The best order of 5 unequal ions in a linear harmonic trap

5 classical particles move on the x axis: 2 of kind A (charge q = 1, trap energy 0.5x²), 1 of kind B (charge q = 3, trap energy 0.5x²), 1 of kind C (charge q = 4, trap energy 0.5x²) and 1 of kind D (charge q = 9, trap energy 0.5x²). A pair at distance r adds qq′/r. Find the order in the ground state, and enclose its energy E₀.

Bounds, including the cost of other orders, are rounded outwards (lower ones down, upper ones up), and the closest rival's energy down and its slack up. Percentages come from the printed bounds.

Clusters first. Write each trap energy as kx²/2. The k total 5, so Lagrange's identity bounds the trap energy below by Σ_pairs kk′r²/10, and each pair can be minimized alone.
pair | number | energy | best r | minimum
AA | 1 | (1/10)r² + 1/r | 1.71 | 0.8772
AB | 2 | (1/10)r² + 3/r | 2.466 | 1.8247
AC | 2 | (1/10)r² + 4/r | 2.714 | 2.2104
AD | 2 | (1/10)r² + 9/r | 3.557 | 3.7954
BC | 1 | (1/10)r² + 12/r | 3.915 | 4.5979
BD | 1 | (1/10)r² + 27/r | 5.13 | 7.8948
CD | 1 | (1/10)r² + 36/r | 5.646 | 9.5639
So E₀ ≥ 38.59. The sum of a triple's three such pair energies has the minimum (certified as below) AAB 4.835 (×1), AAC 5.607 (×1), AAD 8.779 (×1), BAC 8.800 (×2), BAD 13.597 (×2), CAD 15.610 (×2), CBD 23.275 (×1). Each pair lies in 3 triples, and dividing the total by 3 gives E₀ ≥ 39.50. The 5 clusters of 4, divided by 3, give 40.85.

In a fixed order each pair energy is convex in x′ − x, so it lies above its tangent at trial positions, a constant force qq′/r². The particles then decouple. With G the net force on one from the others, minimizing kx²/2 − Gx gives E ≥ E_trial − Σ (kx − G)²/(2k) for that whole order. Take CBAAD at −3.5, −1.2, 0.1, 1, 3.7. For each later particle, a row gives the distance, the pair energy and the force on that particle.
C₁ | 2.3, 5.2174, 2.268 | 3.6, 1.1111, 0.309 | 4.5, 0.8889, 0.198 | 7.2, 5, 0.694
B₂ | 1.3, 2.3077, 1.775 | 2.2, 1.3636, 0.62 | 4.9, 5.5102, 1.125
A₃ | 0.9, 1.1111, 1.235 | 3.6, 2.5, 0.694
A₄ | 2.7, 3.3333, 1.235
particle | G | kx | slack
C₁ | −3.469 | −3.5 | 0.000481
B₂ | −1.252 | −1.2 | 0.00135
A₃ | 0.155 | 0.1 | 0.00151
A₄ | 0.818 | 1 | 0.0166
D₅ | 3.748 | 3.7 | 0.00115
The rows' pair energies sum to 12.2174 + 9.1815 + 3.6111 + 3.3333, and the trap adds 14.1950. The minimum for CBAAD is therefore in [42.517, 42.539].

trial for CBAAD | lower | upper | gap/E₀
equal spacing 1.8 from −3.6, matched to the equilibrium | 29 | 46 | 40%
equilibrium rounded to 0.1 | 42.517 | 42.539 | 0.052%
equilibrium rounded to 0.01 | 42.53368 | 42.53434 | 0.0016%
equilibrium rounded to 0.001 | 42.5342161 | 42.5342228 | 1.6×10⁻⁵%
Measured from the final upper bound, the cluster bounds leave 9.3%, 7.1% and 4.0%.

The closest rival, CAABD, taken at −3.1, −1.3, −0.4, 0.8, 4, has the unbalanced forces −0.186, 0.299, −0.365, 0.116, 0.136, so it can't go below its energy less its slack, 43.121 − 0.145 = 42.976. Certifying all 30 orders (up to reflection) at their equilibria, in interval arithmetic, took 0.05 s. The table has the lowest 14 and the highest two.
rank | order | spacings | E, at least
1 | CBAAD | 2.28, 1.30, 0.87, 2.74 | 42.5342216
2 | CAABD | 1.87, 0.84, 1.24, 3.23 | 43.103
3 | CABAD | 1.88, 1.21, 1.27, 2.78 | 43.240
4 | BCAAD | 2.14, 1.47, 0.88, 2.76 | 43.74
5 | BAACD | 1.61, 0.83, 1.36, 3.44 | 44.82
6 | BACAD | 1.62, 1.32, 1.42, 2.82 | 44.88
7 | ACABD | 1.25, 1.49, 1.29, 3.23 | 46.87
8 | ACBAD | 1.22, 1.93, 1.25, 2.79 | 47.28
9 | ABACD | 1.14, 1.30, 1.40, 3.43 | 47.54
10 | ABCAD | 1.11, 1.86, 1.40, 2.82 | 47.88
11 | AACBD | 0.83, 1.18, 1.92, 3.22 | 48.90
12 | BDAAC | 2.72, 1.97, 0.87, 1.93 | 48.98
13 | AABCD | 0.83, 1.06, 1.88, 3.41 | 49.08
14 | BAADC | 1.64, 0.85, 1.92, 3.08 | 49.56
29 | ABCDA | 1.07, 1.82, 2.85, 1.58 | 57.02
30 | ABDCA | 1.05, 2.40, 2.69, 1.15 | 59.32
The first equilibrium's energy is at most 42.5342217. So 42.5342216 ≤ E₀ ≤ 42.5342217, and the ground state is CBAAD. Any inequivalent order costs at least 0.56 more, about 1.3% of E₀.